The order of the low levels of He₂H₂⁴⁺ (R × 2R rectangle, R = 1.5 bohr)

Two electrons move in the continuum around fixed nuclei: He(1), H(1), He(2) and H(2) go round a rectangle, whose side He(1)–H(1) is R and whose side H(1)–He(2) is 2R, where R = 1.5. In atomic units Ĥ = h₁ + h₂ + 1/r₁₂, with h = −∇²/2 − 2/r_He(1) − 1/r_H(1) − 2/r_He(2) − 1/r_H(2). Energies omit the nuclear repulsion, 2·2/1.5 + 2·2/3 + 1/3.354 + 4/3.354 ≈ 5.491. The point group is C2h, with He(1) at (1.68, 0, 0), H(1) at (1.01, 1.34, 0), He(2) at (−1.68, 0, 0) and H(2) at (−1.01, −1.34, 0). Levels are numbered 1¹Ag, 2¹Ag, … in each sector. How much of their order can be proved?

Bounds are rounded outwards (lower ones down, upper ones up). Gaps come from the printed numbers.

The states of h below −1.04 are counted by the eigenvalues above 1 of its Birman–Schwinger kernel. Expanding that in 1540 Sturmians, with a bound on the rest, shows that eigenvalue number 21 is at most 0.963, so there are only 20: 7×ag + 7×bu + 4×au + 2×bg. Gaussian orbitals |i⟩ approximate those, and bg + 2×ag + 3×bu + au more allow for correlation. Bounds on their residuals prove h ≥ Σ eᵢ|i⟩⟨i| − 1.04(1 − P), where P projects on all 27. These are the main ones used below, with their radius about the centre of charge, their mean inverse distance from each kind of centre (which shows where they sit) and their e:

orbital | √⟨r²⟩ | ⟨1/r_He(1)⟩ | ⟨1/r_H(1)⟩ | e
1ag | 1.75 | 1.09 | 0.55 | −3.679
1bu | 1.81 | 1.15 | 0.54 | −3.612
2ag | 1.80 | 0.67 | 0.68 | −2.394
2bu | 1.98 | 0.53 | 0.76 | −2.380
1au | 2.1 | 0.48 | 0.45 | −1.986
3ag | 2.1 | 0.52 | 0.62 | −1.982
4ag | 2.9 | 0.43 | 0.37 | −1.632

Without repulsion a configuration has its bare energy, the sum of its e. A state with an electron outside P is only known to lie above −3.679 − 1.04 = −4.719, a ceiling on every bound from these orbitals. Bazley's projection restores part of the repulsion: by Cauchy–Schwarz, 1/r₁₂ is at least the operator that is (Q r₁₂ Q)⁻¹ on a set Q of configurations and 0 elsewhere, so that replacement lowers every level. Here Q holds all 729 products, and the true Ĥ in the same space gives upper bounds (31 s). Each gap is relative to the level's distance below the one-electron ion at −3.678.

level | leading configuration (uncertified) | its bare energy | lower | upper | gap
1¹Ag | (1ag)² 59% | −3.679 − 3.679 = −7.358 | −6.979 | −6.973 | 0.18%
1³Bu | 1ag 1bu over 99% | −3.679 − 3.612 = −7.291 | −6.972 | −6.967 | 0.15%
1¹Bu | 1ag 1bu 91% | −3.679 − 3.612 = −7.291 | −6.313 | −6.222 | 3.6%
2¹Ag | (1bu)² 53% | −3.612 − 3.612 = −7.224 | −6.304 | −6.214 | 3.5%
2³Bu | 1ag 2bu 69% | −3.679 − 2.380 = −6.059 | −5.687 | −5.677 | 0.50%
1³Ag | 1ag 2ag 62% | −3.679 − 2.394 = −6.073 | −5.669 | −5.659 | 0.50%
3¹Ag | 1bu 2bu 56% | −3.612 − 2.380 = −5.992 | −5.661 | −5.648 | 0.66%
2¹Bu | 1ag 2bu 68% | −3.679 − 2.380 = −6.059 | −5.660 | −5.646 | 0.71%
2³Ag | 1bu 2bu 58% | −3.612 − 2.380 = −5.992 | −5.512 | −5.492 | 1.1%
3³Bu | 1bu 2ag 71% | −3.612 − 2.394 = −6.006 | −5.505 | −5.485 | 1.1%
4¹Ag | 1ag 2ag 49% | −3.679 − 2.394 = −6.073 | −5.382 | −5.309 | 4.5%
3¹Bu | 1bu 2ag 58% | −3.612 − 2.394 = −6.006 | −5.362 | −5.288 | 4.6%
1³Au | 1ag 1au 90% | −3.679 − 1.986 = −5.665 | −5.274 | −5.265 | 0.57%
1¹Au | 1ag 1au 86% | −3.679 − 1.986 = −5.665 | −5.248 | −5.236 | 0.77%
3³Ag | 1ag 3ag 88% | −3.679 − 1.982 = −5.661 | −5.219 | −5.198 | 1.4%
1¹Bg | 1bu 1au 78% | −3.612 − 1.986 = −5.598 | −5.218 | −5.209 | 0.59%
1³Bg | 1bu 1au 84% | −3.612 − 1.986 = −5.598 | −5.213 | −5.205 | 0.52%
5¹Ag | 1ag 3ag 71% | −3.679 − 1.982 = −5.661 | −5.161 | −5.114 | 3.3%
4³Bu | 1bu 3ag 89% | −3.612 − 1.982 = −5.594 | −5.159 | −5.138 | 1.4%
4¹Bu | 1bu 3ag 68% | −3.612 − 1.982 = −5.594 | −5.123 | −5.086 | 2.6%
4³Ag | 1ag 4ag 77% | −3.679 − 1.632 = −5.311 | −5.000 | −4.989 | 0.84%

The same calculation puts every other level at −4.986 or above, so exactly 11·1 + 10·3 = 41 states lie lower, counting each level's spin and spatial degeneracy. The proved order is 1¹Ag < 1³Bu < {1¹Bu, 2¹Ag} < 2³Bu < {1³Ag, 3¹Ag, 2¹Bu} < {2³Ag, 3³Bu} < {4¹Ag, 3¹Bu} < 1³Au < 1¹Au < {3³Ag, 1¹Bg, 1³Bg} < {5¹Ag, 4³Bu, 4¹Bu} < 4³Ag, with chains of overlapping enclosures in braces. Within braces, 4³Bu lies below 4¹Bu. Repulsion puts 1³Bg below 5¹Ag, although 1bu 1au starts 0.063 above 1ag 3ag.

Separate Temple–Lehmann bounds with correlated Gaussians narrow 1¹Ag to [−6.9740685, −6.9740457], 1³Bu to [−6.96794184, −6.96793441], 1¹Bu to [−6.2338863, −6.2337938] and 2¹Ag to [−6.22599, −6.22570]. That sharpens the order to 1¹Ag < 1³Bu < 1¹Bu < 2¹Ag < 2³Bu < {1³Ag, 3¹Ag, 2¹Bu} < {2³Ag, 3³Bu} < {4¹Ag, 3¹Bu} < 1³Au < 1¹Au < {3³Ag, 1¹Bg, 1³Bg} < {5¹Ag, 4³Bu, 4¹Bu} < 4³Ag. Within braces, 4³Bu lies below 4¹Bu.

Where one configuration makes up at least half of both a triplet and a singlet of the same symmetry, the best of these enclosures test Hund's rule. The means are those of the pure configuration in each spin:

configuration | levels | ⟨r₁₂⟩ | ⟨1/r₁₂⟩ | singlet − triplet | lower level
1ag 1bu | 1³Bu, 1¹Bu | 3.26, 1.13 | 0.324, 1.21 | [0.73404811, 0.73414804] | triplet
1ag 2bu | 2³Bu, 2¹Bu | 2.57, 2.33 | 0.460, 0.577 | [0.017, 0.041] | triplet
1bu 2bu | 2³Ag, 3¹Ag | 2.52, 2.46 | 0.467, 0.554 | [−0.169, −0.136] | singlet
1bu 2ag | 3³Bu, 3¹Bu | 2.49, 2.20 | 0.484, 0.660 | [0.123, 0.217] | triplet
1ag 1au | 1³Au, 1¹Au | 2.65, 2.48 | 0.446, 0.515 | [0.017, 0.038] | triplet
1ag 3ag | 3³Ag, 5¹Ag | 2.57, 2.48 | 0.472, 0.564 | [0.037, 0.105] | triplet
1bu 1au | 1³Bg, 1¹Bg | 2.62, 2.58 | 0.451, 0.496 | [−0.013, 0.004] | undecided
1bu 3ag | 4³Bu, 4¹Bu | 2.65, 2.46 | 0.471, 0.554 | [0.015, 0.073] | triplet